Raising a lower bound with T1 and T2 operators, a few at a time: 6 electrons in 5 orbitals of the molecule C=C(N)N(C)N with its N6–H15 bond stretched to 2.20 Å

The molecule C₃H₉N₃ (SMILES C=C(N)N(C)N, with its heavy atoms numbered from the left), with its N6–H15 bond stretched from 1.02 to 2.20 Å. Bond lengths in Å: N4–N6 1.41. We keep 6 electrons in 5 localized RHF/6-31G* orbitals, and freeze the other 42. Filled in the mean field: 1 = σ(N4–N6), 2 = sp(N6), 3 = σ(N6–H15). Empty: 4 = σ*(N6–H15), 5 = σ*(N4–N6).

Let a_p and b_p remove an up and a down electron from orbital p, and E_pq = a_p†a_q + b_p†b_q. Then H = Σ h_pq E_pq + ½ Σ (pq|rs) (E_pq E_rs − δ_qr E_ps) is defined by these rounded integrals, with h_pq = h_qp and (pq|rs) = (qp|rs) = (rs|pq). Any others are set to zero. That can drop small repulsion integrals, apart from their mean field, which we add to h. With that and the rounding, this H is only a model of the active space. Energies are in millihartree.
h11 = −3362, h22 = −3119, h33 = −2293, h44 = −2255, h55 = −2413, h12 = −203, h13 = −50, h14 = 6, h15 = 363, h23 = −58, h24 = −30, h25 = 70, h34 = −638, h35 = 20, h45 = −4
(11|11) = 775, (11|22) = 499, (11|33) = 359, (11|44) = 393, (11|55) = 714, (22|22) = 779, (22|33) = 407, (22|44) = 441, (22|55) = 532, (33|33) = 439, (33|44) = 446, (33|55) = 364, (44|44) = 479, (44|55) = 407, (55|55) = 717
(12|12) = 26, (13|13) = 15, (14|14) = 15, (15|15) = 189, (23|23) = 31, (24|24) = 39, (25|25) = 40, (34|34) = 181, (35|35) = 13, (45|45) = 21
(11|12) = 24, (11|13) = 2, (11|14) = −10, (11|15) = 11, (11|23) = −8, (11|24) = −8, (11|25) = −49, (11|34) = 150, (11|35) = −19, (11|45) = −5, (22|12) = 27, (22|13) = 2, (22|14) = −7, (22|15) = −136, (22|24) = 2, (22|34) = 185, (22|35) = 7, (22|45) = 19, (33|12) = 6, (33|13) = 12, (33|14) = 12, (33|15) = −70, (33|23) = 20, (33|24) = 21, (33|25) = 4, (33|34) = 17, (33|35) = −3, (33|45) = −4, (44|12) = 9, (44|13) = 9, (44|14) = 9, (44|15) = −74, (44|23) = 14, (44|24) = 18, (44|34) = 23, (44|35) = −2, (55|12) = 16, (55|14) = −10, (55|15) = 3, (55|23) = −4, (55|24) = −3, (55|25) = −36, (55|34) = 159, (55|35) = −14
(12|13) = −2, (12|14) = −2, (12|15) = −17, (12|23) = −2, (12|24) = −3, (12|25) = −27, (12|34) = 8, (13|14) = 13, (13|15) = −11, (13|23) = 8, (13|24) = 10, (13|25) = 2, (13|34) = 9, (13|35) = −11, (13|45) = −14, (14|15) = −7, (14|23) = 9, (14|24) = 10, (14|25) = 2, (14|34) = −2, (14|35) = −12, (14|45) = −13, (15|24) = −2, (15|25) = −9, (15|34) = −57, (15|35) = −6, (15|45) = −9, (23|24) = 34, (23|25) = 6, (23|35) = −5, (23|45) = −8, (24|25) = 8, (24|35) = −6, (24|45) = −10, (25|34) = −2, (25|35) = 3, (25|45) = 3, (34|35) = −5, (34|45) = 5, (35|45) = 15

E₀ is the lowest energy of this finite-basis H for N↑ = 3 up and N↓ = 3 down electrons. Write u_p = a_p†a_p and d_p = b_p†b_p for the occupations. ⟨H⟩ is linear in the moments, the expectation values of normal-ordered products, which make up the reduced density matrices (RDMs). As H is real, we can take the state to be real, so that a product and its adjoint have the same moment. We also average every state over exchanging up and down, so that ⟨d1⟩ = ⟨u1⟩ and so on. Minimizing ⟨H⟩ over all values of the moments that meet a chosen set of necessary conditions is a semidefinite program, and gives a lower bound (the variational 2-RDM method, or bootstrap).

The N-representability conditions that we impose are:
- Sum rules: ⟨(N↑ − 3)X⟩ = ⟨(N↓ − 3)X⟩ = 0, where X is 1, a_p†a_q or b_p†b_q.
- The square O†O has ⟨O†O⟩ ≥ 0 for every real combination O of the operators in a chosen basis, so that their moment matrix ⟨A†B⟩ is positive semidefinite. It has a block for each way of changing N↑ and N↓, up to exchanging them: a†a (with b†b and 1), a†b, aa, ba, a†a†, a†b†, a and a†. Complete blocks give the P (pair), Q (hole pair) and G (particle–hole) conditions.

For a cubic operator O, the three-body terms cancel in the anticommutator {O†, O} = O†O + OO†, which we take as its square. So ⟨{O†, O}⟩ ≥ 0 is one more condition on the same moments (Erdahl). Cubic operators in the basis get blocks of their own, with entries ⟨{A†, B}⟩. The blocks are a†aa (with b†ba) and b†aa, which if complete give the T2 condition, and aaa and baa, which give T1. As in the T2′ condition, block a†aa can also take linear operators L′ and L″, through ⟨(O + L′)†(O + L′) + (O + L″)(O + L″)†⟩ ≥ 0.

This H is small enough to diagonalize, so we do that first. To make a trial state, we take the main kets of the exact lowest state, and optimize and round their amplitudes. This trial state, which we don't normalize, gives an upper bound. In its kets, pq creates the singlet pair a_p†b_q† + a_q†b_p†, and pp creates a_p†b_p†.
ψ = 1000|11 22 33⟩ − 405|11 22 44⟩ − 96|22 33 55⟩ − 46|11 23 44⟩ + 41|22 44 55⟩ + 31|11 24 33⟩ − 31|11 33 44⟩ − 23|11 33 55⟩ − 20|13 22 45⟩ − 15|12 33 55⟩ + 13|11 22 45⟩ − 12|14 22 33⟩ + 10|11 44 55⟩ + 8|15 22 34⟩ + 7|11 24 35⟩ − 7|11 33 45⟩ + 6|11 22 35⟩ − 6|11 25 33⟩ + 6|12 44 55⟩ − 5|13 22 55⟩ + 4|14 22 55⟩ − 4|22 33 44⟩ + 4|22 33 45⟩ + 4|23 44 55⟩ − 3|11 22 55⟩ + 3|11 23 55⟩ + 3|11 35 44⟩ − 3|14 25 33⟩ − 3|22 35 44⟩ − 3|24 33 55⟩ + 3|33 44 55⟩ + 2|15 33 44⟩ + |13 25 44⟩
Its energy is U ≈ −10737.772, and its correlation energy, counted from its first ket, is 99. The orbitals hold 1.98, 1.99, 1.71, 0.29 and 0.02 electrons, each rounded separately. By the gap we mean U minus the lower bound, and by a gain or loss a rise or fall of the lower bound. We also use E₀ to judge our progress and decide when to stop.

We start with every linear and quadratic operator in the basis. The bound is then −10740.690.

At each step we look for single operators or small groups that would rule out the current minimizer, and shortlist them, mainly by cheap estimates that use ψ. We try each candidate by solving again, and keep the one that raises the bound most per operator. Those that we show or work through are picked afterwards: the winner, and a sample that favours large gains and violations. Choices are made before rounding, and ties or very near ties are broken arbitrarily. Gains, losses and computed bounds follow from the rounded gaps, so a very small gain or loss shows as zero. Moments, matrix entries, weights and other diagnostics are each rounded from unrounded values, so they can disagree in the last digits, or show as zero when small. Numbers are computed in floating point unless they are called proved. Proved bounds are rounded outwards, and the windows between them come from the printed numbers, as do percentages. By the minimizer we mean the optimal moments, taken near their analytic centre if they aren't unique.

In tables, O combines the new operators, and perhaps some already in the basis, so that its square has a negative average at the minimizer.

Steps 1 to 3, showing only what we keep:
step | gap | add | O | ⟨{O†, O}⟩ | in ψ | gain
1 | 2.918 | b4†a5a3, b5†a5a1 | b5†a5a1 + 0.1 b4†a5a3 | −0.0013 | 0.00085 | 0.286
2 | 2.632 | b3†a5a4 | b5†a5a1 + 0.26 b4†a5a3 − 0.08 b3†a5a4 | −0.00020 | 0.00059 | 0.059
3 | 2.573 | b5†a4a1 | b5†a5a1 + 0.2 b4†a5a3 − 0.05 b3†a5a4 + 0.03 b5†a4a1 | −0.00017 | 0.00049 | 0.047

The dual solution is a certificate: it writes ⟨H⟩ as the bound plus nonnegative terms, such as weighted squares. A term's slack is its value in ψ, so the slacks add up to the gap and show where the bound, or ψ, falls short. In a tight certificate, an operator's square can therefore have a large weight only if the operator nearly annihilates ψ. A certificate's split into squares isn't unique, so squares that we quote in different places can come from different splits.

Step 4. The gap is 2.526. We try 48 candidates, and show 4.
Terms with most slack, taking at most one from each block: the square of u1 + d1 + 0.99 u5 + 0.99 d5 + … with weight 85 has 0.5; the square of a2†b2† + 0.17 a1†b2† + 0.17 a2†b1† − 0.16 a1†b3† + … with weight 362 has 0.22.
The off-diagonal moments that lower the minimizer's energy most, relative to ψ, are ⟨a1†b3†b4a5⟩ = 0.033 (0.025 in ψ; coefficient −228 in ⟨H⟩, counting every term with this moment), ⟨d2a3†a4⟩ = −0.0016 (0.0001 in ψ; coefficient 740 in ⟨H⟩), ⟨a2†b2†b5a5⟩ = −0.035 (−0.023 in ψ; coefficient 80 in ⟨H⟩) and ⟨u2a3†a4⟩ = −0.0002 (0.0013 in ψ; coefficient 604 in ⟨H⟩).
Gains from some candidates: b3†a5a1 → 0.034; b3†a4a3, b4†a4a3 and b5†a5a3 → 0.080; b5†a5a3 → 0.017; b2a2a1 and b5a5a1 → 0.092.
A larger group can help where its members can't. So when progress is slow, we may also add many of a block's operators at once, and repeatedly drop those that the certificate needs least. Of the groups along the way that are small enough for one step (never over 14) and keep over 15% of the gain that the pruning starts with, we take the one that gains most per operator. Blocks that are hardly violated or lack fewer than four operators are left out. A dash means that the operators added gain too little to be worth pruning, or that pruning left no such group. In block a†aa the pruning starts from only 64 of the missing operators.
block | lowest eigenvalue if complete | missing operators | gain from all | group left by pruning | its gain | per operator
a†aa | −0.0078 | 185 | 2.437 | – | – | –
b†aa | −0.0041 | 46 | 2.076 | b1†a4a1, b1†a5a1, b1†a5a2, b1†a5a3, b2†a5a1, b2†a4a3, b3†a4a1, b3†a5a1, b3†a4a2, b4†a3a2, b5†a2a1, b5†a3a1, b5†a5a3, b5†a5a4 | 0.688 | 0.049
baa | −0.0037 | 50 | 1.657 | b1a2a1, b2a2a1, b1a3a1, b5a4a1, b1a5a1, b5a5a1, b2a5a2, b5a5a2, b5a5a3 | 0.395 | 0.044
We keep b1†a4a1, b1†a5a1, b1†a5a2, b1†a5a3, b2†a5a1, b2†a4a3, b3†a4a1, b3†a5a1, b3†a4a2, b4†a3a2, b5†a2a1, b5†a3a1, b5†a5a3 and b5†a5a4.

Steps 5 and 6, showing only what we keep:
step | gap | add | O | ⟨{O†, O}⟩ | in ψ | gain
5 | 1.838 | b4†a3a1 | b3†a5a1 + 0.5 b5†a5a1 − 0.4 b1†a5a1 + 0.3 b1†a4a1 − 0.2 b3†a4a1 + 0.08 b4†a3a1 | −0.00012 | 0.00039 | 0.093
6 | 1.745 | b1†a4a3 | b1†a4a3 + 0.5 b2†a4a3 + 0.2 b1†a5a2 + 0.03 b4†a3a2 + 0.02 b5†a2a1 | −0.00036 | 0.00027 | 0.088

Step 7. The gap is 1.657. We try 29 candidates, and show 7.
Slack in each block or other part of the certificate, leaving out any that rounds to zero: a†a 0.59, a†b 0.16, ba 0.09, a†a† 0.06, a†b† 0.30, b†aa 0.46.
Terms with most slack: the square of a3†a4 + b3†b4 − 0.59 u3 + 0.6 + … with weight 116 has 0.31; the square of b2†a5a1 + 0.83 b1†a5a1 − 0.81 b1†a4a1 − 0.78 b5†a5a4 + … with weight 107 has 0.16; the square of a1†b5 − 0.74 a5†b5 + 0.72 a2†b1 + 0.61 a2†b2 + … with weight 58 has 0.11.
Gains from some candidates: b1†a3a1 → 0.016; b1†a3a1, b3†a4a3 and b4†a5a4 → 0.104; b1†a5a4 → 0.073; b3†a5a3 → 0.035; b4†a4a1 → 0.048; b4†a4a3 → 0.053; b5†a3a2 → 0.066.
We again add many operators at once and prune them. In block a†aa the pruning starts from only 64 of the missing operators.
block | lowest eigenvalue if complete | missing operators | gain from all | group left by pruning | its gain | per operator
a†aa | −0.0047 | 185 | 1.568 | – | – | –
b†aa | −0.0024 | 30 | 1.207 | b1†a5a4, b2†a5a3, b2†a5a4, b3†a5a3, b4†a5a4 | 0.327 | 0.065
baa | −0.0021 | 50 | 0.948 | b1a2a1, b2a2a1, b5a2a1, b3a3a1, b4a4a1, b1a5a1, b2a5a1, b5a5a1, b2a5a2, b4a5a3, b3a5a4, b5a5a4 | 0.225 | 0.019
We keep b1†a5a4, which takes two electrons from σ*(N6–H15) and σ*(N4–N6) and puts one into σ(N4–N6).
Along the way we also measured b1†a5a4 and b2†a5a3 together, which would have gained 0.149. That is more per operator than our choice, but we passed them over for gaining too little in all.

If a square averages to −v at the minimizer, forcing it up to zero should raise the bound by about kv²/2, where k is its stiffness. A new operator often gains more than that, since it allows other squares too. One extra solve gives the stiffness of every square: 1/k = gᵀ(∇²Φ)⁻¹g, where g is the gradient of that average with respect to the independent moments, and Φ = −μ Σ log det is the interior-point solver's barrier, summed over the blocks and scalar inequalities, at the central path's point with μ = gap/200.

Step 8. The gap is 1.584. We try 29 candidates, and show 11.
(a) The minimizer has ⟨u4d5⟩ = 0.0037 (0.0029 in ψ) and ⟨u5d5⟩ = 0.0107 (0.0103 in ψ). For A = b5†a5a4, B = b1†a4a1, C = b2†a5a1 and D = b2†a5a3,
⟨{A†, A}⟩ = ⟨u5⟩ + ⟨u4u5⟩ − ⟨u4d5⟩ − ⟨u5d5⟩ = 0.000296
⟨{A†, B}⟩ = ⟨a1†b5†b1a5⟩ = 0.00058, ⟨{B†, B}⟩ = ⟨u1⟩ + ⟨u1u4⟩ − ⟨u1d1⟩ − ⟨u1d4⟩ = 0.00185
⟨{A†, C}⟩ = −⟨a1†b5†b2a4⟩ = −0.00022, ⟨{B†, C}⟩ = −⟨a1†b5†b4a2⟩ = −0.00005, ⟨{C†, C}⟩ = ⟨u2⟩ + ⟨u1u5⟩ − ⟨u1d2⟩ − ⟨u2d5⟩ = 0.0013
⟨{A†, D}⟩ = −⟨a2†b4†b3a5⟩ = −0.0050, ⟨{B†, D}⟩ = 0, ⟨{C†, D}⟩ = ⟨u5a1†a3⟩ − ⟨d2a1†a3⟩ = −0.0009, ⟨{D†, D}⟩ = ⟨u2⟩ − ⟨u2d3⟩ − ⟨u2d5⟩ + ⟨u3u5⟩ = 0.141
So O = A − 0.3B + 0.2C + 0.04D has ⟨{O†, O}⟩ = −0.00010, against 0.00020 in ψ.
Adding b2†a5a3 would give the enlarged matrix the lowest eigenvalue −0.00039, whose eigenvector's square has stiffness 660000, which suggests a gain of 0.050. It gains 0.076.
(b) The minimizer has ⟨u4⟩ = 0.1481 (0.1465 in ψ) and ⟨a2†a4⟩ = 0.0277 (0.0257 in ψ; coefficient −120 in ⟨H⟩). For A = b3a4a3, B = b2a4a3 and C = b4a4a3,
⟨{A†, A}⟩ = 1 − 2⟨u3⟩ − ⟨u4⟩ + ⟨u3u4⟩ + ⟨u3d3⟩ + ⟨u3d4⟩ = 0.002830
⟨{A†, B}⟩ = −⟨a2†a3⟩ + ⟨d3a2†a3⟩ + ⟨d4a2†a3⟩ = 0.001821, ⟨{B†, B}⟩ = 1 − ⟨u2⟩ − ⟨u3⟩ − ⟨u4⟩ + ⟨u2d3⟩ + ⟨u2d4⟩ + ⟨u3u4⟩ = 0.00357
⟨{A†, C}⟩ = −⟨a3†a4⟩ + ⟨d3a3†a4⟩ + ⟨d4a3†a4⟩ = 0.001684, ⟨{B†, C}⟩ = −⟨a2†a4⟩ + ⟨d3a2†a4⟩ + ⟨d4a2†a4⟩ = −0.001187, ⟨{C†, C}⟩ = 1 − ⟨u3⟩ − 2⟨u4⟩ + ⟨u3u4⟩ + ⟨u3d4⟩ + ⟨u4d4⟩ = 0.00305
So O = A − 0.8B − 0.8C has ⟨{O†, O}⟩ = −0.000061, against 0.00063 in ψ.
Adding b2a4a3, b3a4a3 and b4a4a3 would give eigenvalue −0.000031 and stiffness 190000, so we expect less than 0.001. They gain 0.000.
Gains from other candidates: b2†a3a2 → 0.012; b2†a5a2 → 0.062; b3†a5a2 → 0.041; b3†a4a3 → 0.043; b4†a4a1 → 0.062; b4†a5a1 → 0.029; b4†a5a2 → 0.028; b4†a4a3 → 0.066; b5†a3a2 → 0.074.
We keep b2†a5a3, which takes two electrons from σ(N6–H15) and σ*(N4–N6) and puts one into sp(N6).

Step 9. The gap is 1.508. We try 29 candidates, and show 10.
The minimizer has ⟨u4a1†a3⟩ = 0.0011 (−0.0003 in ψ; coefficient 44 in ⟨H⟩) and ⟨d1a1†a4⟩ = −0.0109 (−0.0100 in ψ; coefficient −40 in ⟨H⟩). For A = b1†a3a1, B = b1†a4a3, C = b1†a4a1 and D = b5†a3a1,
⟨{A†, A}⟩ = ⟨u1⟩ + ⟨u1u3⟩ − ⟨u1d1⟩ − ⟨u1d3⟩ = 0.00037
⟨{A†, B}⟩ = ⟨d1a1†a4⟩ − ⟨u3a1†a4⟩ = −0.00030, ⟨{B†, B}⟩ = ⟨u1⟩ − ⟨u1d3⟩ − ⟨u1d4⟩ + ⟨u3u4⟩ = 0.00041
⟨{A†, C}⟩ = ⟨u1a3†a4⟩ − ⟨d1a3†a4⟩ = 0.00050, ⟨{B†, C}⟩ = −⟨d1a1†a3⟩ + ⟨u4a1†a3⟩ = 0.00035, ⟨{C†, C}⟩ = ⟨u1⟩ + ⟨u1u4⟩ − ⟨u1d1⟩ − ⟨u1d4⟩ = 0.00188
⟨{A†, D}⟩ = ⟨a1†a5⟩ − ⟨d1a1†a5⟩ − ⟨d3a1†a5⟩ = −0.0002, ⟨{B†, D}⟩ = ⟨a1†b1†b5a4⟩ = 0.0024, ⟨{C†, D}⟩ = −⟨a1†b3†b4a5⟩ = −0.029, ⟨{D†, D}⟩ = ⟨u5⟩ + ⟨u1u3⟩ − ⟨u1d5⟩ − ⟨u3d5⟩ = 0.85
So O = A + 0.9B − 0.7C − 0.03D has ⟨{O†, O}⟩ = −0.00063, against 0.00053 in ψ.
Adding b1†a3a1 would give eigenvalue −0.00058 and stiffness 130000, so we expect 0.022. It gains 0.027.
Other candidates:
add | lowest eigenvector of the enlarged matrix | eigenvalue −v | eigenvector's square in ψ | k | kv²/2 | gain
b1†a2a1 | 0.6 b1†a4a3 − 0.6 b1†a4a1 − 0.4 b1†a2a1 − 0.2 b3†a4a2 + … | −0.00018 | 0.00033 | 230000 | 0.004 | 0.008
b2†a4a2 | 0.7 b1†a4a1 + 0.5 b2†a4a2 + 0.3 b5†a5a4 + 0.3 b2†a5a1 + … | −0.00022 | 0.000088 | 220000 | 0.005 | 0.013
b3†a3a1 | 0.7 b2†a5a1 + 0.3 b1†a5a2 − 0.3 b3†a3a1 + 0.3 b1†a5a1 + … | −0.00020 | 0.00042 | 330000 | 0.007 | 0.024
b3†a5a3 | 0.7 b3†a5a3 + 0.4 b5†a5a4 + 0.3 b2†a4a3 + 0.3 b5†a5a1 + … | −0.00085 | 0.00015 | 75000 | 0.027 | 0.041
b4†a2a1 | 0.6 b2†a5a1 − 0.5 b1†a5a1 + 0.4 b1†a4a1 − 0.017 b4†a2a1 + … | −0.00019 | 0.00027 | 1500000 | 0.027 | 0.050
b4†a4a1 | 0.5 b4†a4a1 − 0.5 b5†a5a1 + 0.4 b1†a5a1 − 0.2 b1†a4a1 + … | −0.0010 | 0.00039 | 81000 | 0.041 | 0.075
b4†a4a2 | 0.6 b5†a5a4 + 0.4 b2†a4a3 + 0.4 b1†a4a1 + 0.3 b4†a4a2 + … | −0.00017 | 0.00030 | 630000 | 0.009 | 0.031
b4†a4a3 | 0.7 b4†a4a3 − 0.6 b5†a5a3 + 0.3 b5†a5a4 − 0.3 b1†a4a1 + … | −0.0015 | 0.00017 | 56000 | 0.063 | 0.080
b5†a5a2 | 0.5 b5†a5a4 + 0.5 b5†a5a3 + 0.4 b3†a5a1 − 0.3 b5†a5a2 + … | −0.00016 | 0.00023 | 400000 | 0.005 | 0.021
We keep b4†a4a3, which takes two electrons from σ(N6–H15) and σ*(N6–H15) and puts one into σ*(N6–H15).

Step 10. The gap is 1.428. We try 29 candidates, and show 8.
The minimizer has ⟨u5d5⟩ = 0.0108 (0.0103 in ψ) and ⟨u4d5⟩ = 0.0033 (0.0029 in ψ). For A = b5†a5a4, B = b4†a5a4, C = b5†a5a1 and D = b1†a5a1,
⟨{A†, A}⟩ = ⟨u5⟩ + ⟨u4u5⟩ − ⟨u4d5⟩ − ⟨u5d5⟩ = 0.00040
⟨{A†, B}⟩ = ⟨a4†a5⟩ − ⟨d4a4†a5⟩ − ⟨d5a4†a5⟩ = −0.00063, ⟨{B†, B}⟩ = ⟨u4⟩ + ⟨u4u5⟩ − ⟨u4d4⟩ − ⟨u4d5⟩ = 0.00171
⟨{A†, C}⟩ = ⟨u5a1†a4⟩ − ⟨d5a1†a4⟩ = −0.00029, ⟨{B†, C}⟩ = −⟨a1†b4†b5a4⟩ = −0.00037, ⟨{C†, C}⟩ = ⟨u5⟩ + ⟨u1u5⟩ − ⟨u1d5⟩ − ⟨u5d5⟩ = 0.00122
⟨{A†, D}⟩ = −⟨a1†b4†b1a5⟩ = 0.00006, ⟨{B†, D}⟩ = −⟨a1†b4†b1a4⟩ = 0.00063, ⟨{C†, D}⟩ = ⟨a1†a5⟩ − ⟨d1a1†a5⟩ − ⟨d5a1†a5⟩ = 0.00029, ⟨{D†, D}⟩ = ⟨u1⟩ + ⟨u1u5⟩ − ⟨u1d1⟩ − ⟨u1d5⟩ = 0.0012
So O = A + 0.6B + 0.5C − 0.4D has ⟨{O†, O}⟩ = −0.00022, against 0.00065 in ψ.
Adding b4†a5a4 would give eigenvalue −0.00080 and stiffness 76000, so we expect 0.024. It gains 0.054.
Other candidates:
add | eigenvector | −v | in ψ | k | kv²/2 | gain
b2†a2a1 | 0.6 b2†a5a1 + 0.5 b1†a5a1 − 0.3 b5†a5a1 + 0.2 b2†a2a1 + … | −0.00010 | 0.00027 | 1100000 | 0.006 | 0.014
b2†a4a1 | 0.8 b1†a4a1 − 0.4 b1†a4a3 + 0.2 b2†a5a1 − 0.2 b2†a4a1 + … | −0.00026 | 0.000082 | 1100000 | 0.037 | 0.053
b4†a2a1 | 0.7 b2†a5a1 + 0.5 b1†a4a1 − 0.4 b1†a5a1 − 0.018 b4†a2a1 + … | −0.00020 | 0.00029 | 1200000 | 0.024 | 0.051
b4†a5a1 | 0.6 b4†a5a1 + 0.5 b5†a5a4 + 0.5 b1†a4a1 + 0.2 b5†a5a1 + … | −0.00076 | 0.00033 | 66000 | 0.019 | 0.032
b4†a4a2 | 0.7 b5†a5a4 + 0.4 b1†a5a1 + 0.3 b2†a4a3 + 0.3 b4†a4a2 + … | −0.00014 | 0.00022 | 1100000 | 0.011 | 0.033
b4†a5a2 | 0.8 b5†a5a4 + 0.4 b5†a5a3 + 0.2 b3†a5a1 + 0.09 b4†a5a2 + … | −0.000066 | 0.00025 | 1800000 | 0.004 | 0.012
b5†a3a2 | 0.5 b5†a5a3 + 0.5 b5†a5a4 − 0.5 b2†a4a3 − 0.02 b5†a3a2 + … | −0.00031 | 0.00021 | 1100000 | 0.053 | 0.076
We keep b5†a3a2, which takes two electrons from sp(N6) and σ(N6–H15) and puts one into σ*(N4–N6).

Step 11. The gap is 1.352. We try 26 candidates, and show 6.
Gains from some candidates: b2†a4a2 → 0.017; b3†a2a1 → 0.047; b3†a4a3 → 0.051; b4†a4a1 → 0.042; b4†a5a1 → 0.028; b4†a5a4 → 0.047.
We again add many operators at once and prune them. In block a†aa the pruning starts from only 64 of the missing operators.
block | lowest eigenvalue if complete | missing operators | gain from all | group left by pruning | its gain | per operator
a†aa | −0.0031 | 185 | 1.263 | – | – | –
b†aa | −0.0017 | 26 | 0.902 | b1†a4a2, b2†a4a1, b2†a4a2, b2†a5a4, b3†a4a3, b3†a5a3, b4†a5a4 | 0.401 | 0.057
baa | −0.0013 | 50 | 0.701 | b1a2a1, b2a2a1, b1a3a1, b1a5a1, b5a5a1, b2a5a2, b4a5a3, b5a5a4 | 0.163 | 0.020
We keep b1†a4a2, b2†a4a1, b2†a4a2, b2†a5a4, b3†a4a3, b3†a5a3 and b4†a5a4.

Step 12. The gap is 0.951. We try 24 candidates.
Slack by part: a†a 0.31, a†b 0.02, ba 0.05, a†a† 0.02, a†b† 0.18, b†aa 0.37.
Terms with most slack: the square of a3†a4 + b3†b4 + 0.96 u1 + 0.96 d1 + … with weight 24 has 0.13; the square of b2†a4a2 + 0.95 b5†a5a4 + 0.92 b1†a4a1 + 0.87 b1†a4a2 + … with weight 82 has 0.13.
As a check, we then solve for each operator not yet in block b†aa, with these gains: b1†a2a1 → 0.006; b1†a3a1 → 0.046; b1†a3a2 → 0.003; b2†a2a1 → 0.014; b2†a3a1 → 0.035; b2†a3a2 → 0.007; b2†a5a2 → 0.032; b3†a2a1 → 0.035; b3†a3a1 → 0.015; b3†a3a2 → 0.010; b3†a5a2 → 0.035; b4†a2a1 → 0.050; b4†a4a1 → 0.022; b4†a5a1 → 0.039; b4†a4a2 → 0.020; b4†a5a2 → 0.021; b5†a4a2 → 0.024; b5†a5a2 → 0.020; b5†a4a3 → 0.022.
The best of these is also the best of our candidates. We keep b4†a2a1, which takes two electrons from σ(N4–N6) and sp(N6) and puts one into σ*(N6–H15).

Step 13. The gap is 0.901. We try 22 candidates, and show 7.
The minimizer has ⟨u1d4⟩ = 0.1462 (0.1443 in ψ) and ⟨a1†b5†b4a4⟩ = 0.0004 (0.0000 in ψ; coefficient −52 in ⟨H⟩). For A = b5†a5a4, B = b4†a5a1, C = b1†a4a2 and D = b2†a4a1,
⟨{A†, A}⟩ = ⟨u5⟩ + ⟨u4u5⟩ − ⟨u4d5⟩ − ⟨u5d5⟩ = 0.00037
⟨{A†, B}⟩ = −⟨a1†b5†b4a4⟩ = −0.000397, ⟨{B†, B}⟩ = ⟨u4⟩ + ⟨u1u5⟩ − ⟨u1d4⟩ − ⟨u4d5⟩ = 0.00054
⟨{A†, C}⟩ = ⟨a1†b5†b2a5⟩ = −0.00021, ⟨{B†, C}⟩ = 0, ⟨{C†, C}⟩ = ⟨u1⟩ − ⟨u1d2⟩ − ⟨u1d4⟩ + ⟨u2u4⟩ = 0.0019
⟨{A†, D}⟩ = ⟨a1†b5†b2a5⟩ = −0.00021, ⟨{B†, D}⟩ = −⟨a2†b5†b4a4⟩ = −0.00119, ⟨{C†, D}⟩ = −⟨a1†b1†b2a2⟩ = −0.0027, ⟨{D†, D}⟩ = ⟨u2⟩ + ⟨u1u4⟩ − ⟨u1d2⟩ − ⟨u2d4⟩ = 0.0121
So O = A + 0.9B + 0.3C + 0.2D has ⟨{O†, O}⟩ = −0.00021, against 0.0010 in ψ.
Adding b4†a5a1 would give eigenvalue −0.00050 and stiffness 150000, so we expect 0.019. It gains 0.044.
Other candidates:
add | eigenvector | −v | in ψ | k | kv²/2 | gain
b1†a3a1 | 0.7 b1†a3a1 − 0.6 b1†a4a1 + 0.2 b2†a4a3 − 0.1 b4†a4a3 + … | −0.00058 | 0.00020 | 140000 | 0.024 | 0.040
b1†a3a2 | 0.4 b1†a4a3 + 0.4 b1†a4a1 + 0.4 b2†a4a2 − 0.05 b1†a3a2 + … | −0.000023 | 0.00019 | 3100000 | 0.001 | 0.003
b2†a5a2 | 0.5 b2†a5a1 + 0.5 b2†a5a2 + 0.3 b2†a4a3 + 0.3 b3†a4a2 + … | −0.00027 | 0.00019 | 600000 | 0.022 | 0.040
b3†a5a2 | 0.6 b5†a5a3 − 0.5 b3†a5a2 − 0.3 b3†a4a3 − 0.3 b3†a4a2 + … | −0.00039 | 0.00053 | 280000 | 0.021 | 0.047
b5†a4a3 | 0.5 b4†a5a4 − 0.5 b3†a5a3 + 0.4 b4†a4a3 + 0.2 b5†a4a3 + … | −0.00010 | 0.00012 | 2100000 | 0.011 | 0.020
b1a5a1, b1a5a2, b1a5a4 | 0.7 b1a5a2 − 0.6 b1a5a4 − 0.5 b1a5a1 | −0.000043 | 0.00052 | 110000 | <0.001 | 0.000
We keep b3†a5a2, which takes two electrons from sp(N6) and σ*(N4–N6) and puts one into σ(N6–H15). Since b3†a5a2 takes an electron from the nearly empty σ*(N4–N6), and its adjoint puts an electron into the nearly full sp(N6), both nearly annihilate ψ, and its square averages to only 0.0040 there. The new certificate has b3†a5a2 in the square of b3†a4a3 + 0.77 b4†a4a3 − 0.72 b5†a5a3 + 0.43 b3†a4a2 + 0.42 b3†a5a2 + …, with weight 101, and its cross terms with b3†a5a2 supply 36 of the coefficient 44 of ⟨u2a4†a5⟩ in ⟨H⟩.

Step 14. The gap is 0.854. We try 20 candidates, and show 4.
Gains from some candidates: b1†a3a1 → 0.035; b3†a2a1 → 0.027; b4†a5a1 → 0.029; b4†a4a2 → 0.012.
We again add many operators at once and prune them. In block a†aa the pruning starts from only 64 of the missing operators.
block | lowest eigenvalue if complete | missing operators | gain from all | group left by pruning | its gain | per operator
a†aa | −0.0018 | 185 | 0.766 | – | – | –
b†aa | −0.00080 | 17 | 0.404 | b1†a3a1, b2†a3a1, b3†a2a1, b3†a3a1, b4†a4a1 | 0.163 | 0.033
baa | −0.00075 | 50 | 0.402 | b1a2a1, b2a2a1, b1a3a1, b4a3a1, b1a5a1, b5a5a1, b2a5a2, b5a5a4 | 0.140 | 0.018
We keep b1†a3a1, which takes two electrons from σ(N4–N6) and σ(N6–H15) and puts one into σ(N4–N6).

Step 15. The gap is 0.819. We try 19 candidates, and show 9.
add | eigenvector | −v | in ψ | k | kv²/2 | gain
b1†a2a1 | 0.6 b3†a5a1 − 0.4 b2†a5a1 − 0.3 b2†a4a3 − 0.1 b1†a2a1 + … | −0.000012 | 0.00019 | 6500000 | <0.001 | 0.002
b2†a2a1 | 0.5 b1†a5a1 − 0.4 b1†a4a1 + 0.4 b1†a5a2 + 0.2 b2†a2a1 + … | −0.00010 | 0.00011 | 1600000 | 0.008 | 0.014
b2†a3a1 | 0.6 b1†a3a1 + 0.4 b1†a4a1 − 0.4 b1†a4a3 + 0.2 b2†a3a1 + … | −0.00013 | 0.00024 | 2000000 | 0.017 | 0.031
b2†a3a2 | 0.6 b2†a3a2 − 0.4 b2†a4a2 − 0.4 b2†a5a1 + 0.3 b1†a3a1 + … | −0.00030 | 0.00022 | 440000 | 0.020 | 0.034
b3†a2a1 | 0.6 b1†a5a1 + 0.4 b2†a5a1 + 0.4 b1†a5a2 − 0.03 b3†a2a1 + … | −0.00011 | 0.00013 | 3900000 | 0.024 | 0.028
b4†a4a1 | 0.5 b4†a4a1 − 0.4 b3†a4a3 + 0.3 b2†a5a1 − 0.3 b4†a5a4 + … | −0.00023 | 0.00013 | 210000 | 0.006 | 0.015
b4†a5a1 | 0.6 b4†a5a1 + 0.5 b5†a5a4 + 0.4 b1†a4a1 − 0.2 b3†a5a3 + … | −0.00033 | 0.00032 | 120000 | 0.007 | 0.020
b5†a4a3 | 0.5 b4†a5a4 − 0.5 b3†a5a3 + 0.4 b4†a4a3 + 0.2 b5†a4a3 + … | −0.000084 | 0.000095 | 2300000 | 0.008 | 0.018
b1a5a1, b5a5a1, b2a5a2 | 0.9 b1a5a1 + 0.3 b5a5a1 − 0.2 b2a5a2 | −0.000011 | 0.00050 | 800000 | <0.001 | 0.000
We keep b2†a3a2, which takes two electrons from sp(N6) and σ(N6–H15) and puts one into sp(N6).

Step 16. The gap is 0.785. We try 21 candidates, and show 8.
add | eigenvector | −v | in ψ | k | kv²/2 | gain
b1†a2a1, b3†a3a2 | 0.5 b3†a3a2 − 0.4 b1†a2a1 − 0.4 b1†a4a2 − 0.3 b3†a5a3 + … | −0.00029 | 0.00028 | 260000 | 0.011 | 0.031
b1†a3a2 | 0.7 b1†a3a1 − 0.4 b2†a3a2 − 0.3 b1†a4a3 − 0.2 b1†a3a2 + … | −0.00028 | 0.00027 | 670000 | 0.026 | 0.040
b2†a2a1, b3†a3a1, b4†a4a1 | 0.5 b4†a4a1 + 0.4 b2†a5a1 − 0.4 b3†a3a1 + 0.3 b3†a4a2 + … | −0.00039 | 0.00022 | 270000 | 0.021 | 0.052
b2†a3a1 | 0.5 b1†a3a1 − 0.5 b1†a4a3 + 0.4 b1†a4a1 + 0.2 b2†a3a1 + … | −0.00013 | 0.00024 | 2100000 | 0.018 | 0.033
b3†a3a1 | 0.5 b2†a5a1 − 0.4 b1†a3a1 + 0.3 b1†a5a1 − 0.2 b3†a3a1 + … | −0.000070 | 0.00014 | 1200000 | 0.003 | 0.009
b4†a5a1 | 0.6 b4†a5a1 + 0.5 b5†a5a4 + 0.4 b1†a4a1 − 0.2 b3†a5a3 + … | −0.00028 | 0.00031 | 130000 | 0.005 | 0.017
b4†a5a2 | 0.5 b5†a5a4 − 0.5 b4†a5a4 + 0.4 b2†a4a2 + 0.08 b4†a5a2 + … | −0.000044 | 0.00012 | 2600000 | 0.003 | 0.008
b5†a4a3 | 0.5 b4†a5a4 − 0.5 b3†a5a3 + 0.4 b4†a4a3 + 0.2 b5†a4a3 + … | −0.00010 | 0.00010 | 2000000 | 0.010 | 0.022
We keep b1†a3a2, which takes two electrons from sp(N6) and σ(N6–H15) and puts one into σ(N4–N6). Since b1†a3a2 puts an electron into the nearly full σ(N4–N6), and its adjoint puts an electron into the nearly full sp(N6), both nearly annihilate ψ, and its square averages to only 0.0081 there.

At step 2 we also tried adding many operators at once and pruning them, but got no better small group. With 36 operators added, the bound is −10738.517 and the gap is 0.745. We stop here to keep the program small.

To judge what completing one block would gain, we can add up kv²/2 over the negative eigenvectors that it would have at the last minimizer:
block | lowest eigenvalue | Σ kv²/2 | gain
a†aa | −0.0015 | 1.8 | 0.658
b†aa | −0.00062 | 0.17 | 0.295
aaa | 0 | 0 | 0.000
baa | −0.00059 | 0.28 | 0.365
Completing every cubic block would leave a gap of 0.084.

To see which of the first 15 choices still matter, we take each out of the final basis in turn:
operators | gain when added | loss if removed now
b4†a5a3, b5†a5a1 | 0.286 | 0.087
b3†a5a4 | 0.059 | 0.040
b5†a4a1 | 0.047 | 0.078
b1†a4a1, b1†a5a1, b1†a5a2, b1†a5a3, b2†a5a1, b2†a4a3, b3†a4a1, b3†a5a1, b3†a4a2, b4†a3a2, b5†a2a1, b5†a3a1, b5†a5a3, b5†a5a4 | 0.688 | 1.540
b4†a3a1 | 0.093 | 0.115
b1†a4a3 | 0.088 | 0.046
b1†a5a4 | 0.073 | 0.081
b2†a5a3 | 0.076 | 0.139
b4†a4a3 | 0.080 | 0.144
b5†a3a2 | 0.076 | 0.065
b1†a4a2, b2†a4a1, b2†a4a2, b2†a5a4, b3†a4a3, b3†a5a3, b4†a5a4 | 0.401 | 0.455
b4†a2a1 | 0.050 | 0.052
b3†a5a2 | 0.047 | 0.031
b1†a3a1 | 0.035 | 0.087
b2†a3a2 | 0.034 | 0.045

Call an orbital full if it holds over 1.5 electrons in ψ, empty if under 0.5, and otherwise half-full. This is what the bound loses when a whole class of operators is taken out of the basis, leaving aside the constant and any linear operators:
takes electrons from | puts them into | operators | loss
full, full | full | 3 | 0.109
empty, full | full | 17 | 1.447
empty, empty | full | 3 | 0.240
full, full | empty | 6 | 0.671
empty, full | empty | 5 | 0.559
empty, empty | empty | 2 | 0.535

The sum-of-squares certificate for the conditions that we chose, rounded to rational numbers and verified in exact arithmetic, proves E₀ ≥ −10738.517. These are some of its main squares:
weight | operator | slack
263 | a3†b3† + 0.41 a4†b4† + 0.15 a1†b2† + 0.15 a2†b1† + … | 0.01
443 | b1†a4a1 − 0.23 b1†a3a1 + 0.17 b5†a5a3 − 0.15 b3†a4a3 + … | 0.03
409 | b5†a5a4 − 0.27 b5†a5a3 − 0.17 b1†a5a2 − 0.16 b1†a5a1 + … | 0.01
226 | b2†a5a1 + 0.52 b3†a4a2 − 0.22 b4†a3a2 − 0.16 b2†a4a3 + … | 0.06
199 | b1†a5a1 + 0.78 b1†a5a2 + 0.72 b2†a4a3 + 0.29 b3†a5a3 + … | 0.03
143 | b3†a5a3 − 0.94 b4†a5a4 − 0.35 b3†a4a1 + 0.31 b1†a4a3 + … | 0.03
To see why a3†b3† and a4†b4† go together, note that a3†b3†|11 22 44⟩ = a4†b4†|11 22 33⟩. These kets have amplitudes −405 and 1000 in ψ, so they cancel in a3†b3† + 0.41 a4†b4†. Its square averages to 0.0004 in ψ, against 0.14 for a3†b3† alone.
Note that b3†a4a2|11 22 44⟩ = −b4†a3a2|11 22 33⟩. These kets have amplitudes −405 and 1000 in ψ, so they cancel in b3†a4a2 − 0.41 b4†a3a2. Its square averages to 0.0011 in ψ, against 0.14 for b3†a4a2 alone.

With the trial state, we have proved −10738.517 ≤ E₀ ≤ −10737.771, a window of 0.746, or 0.75% of ψ's correlation energy. Our earlier diagonalization gave E₀ ≈ −10737.834, so the lower bound is off by 0.683 and the upper by 0.063.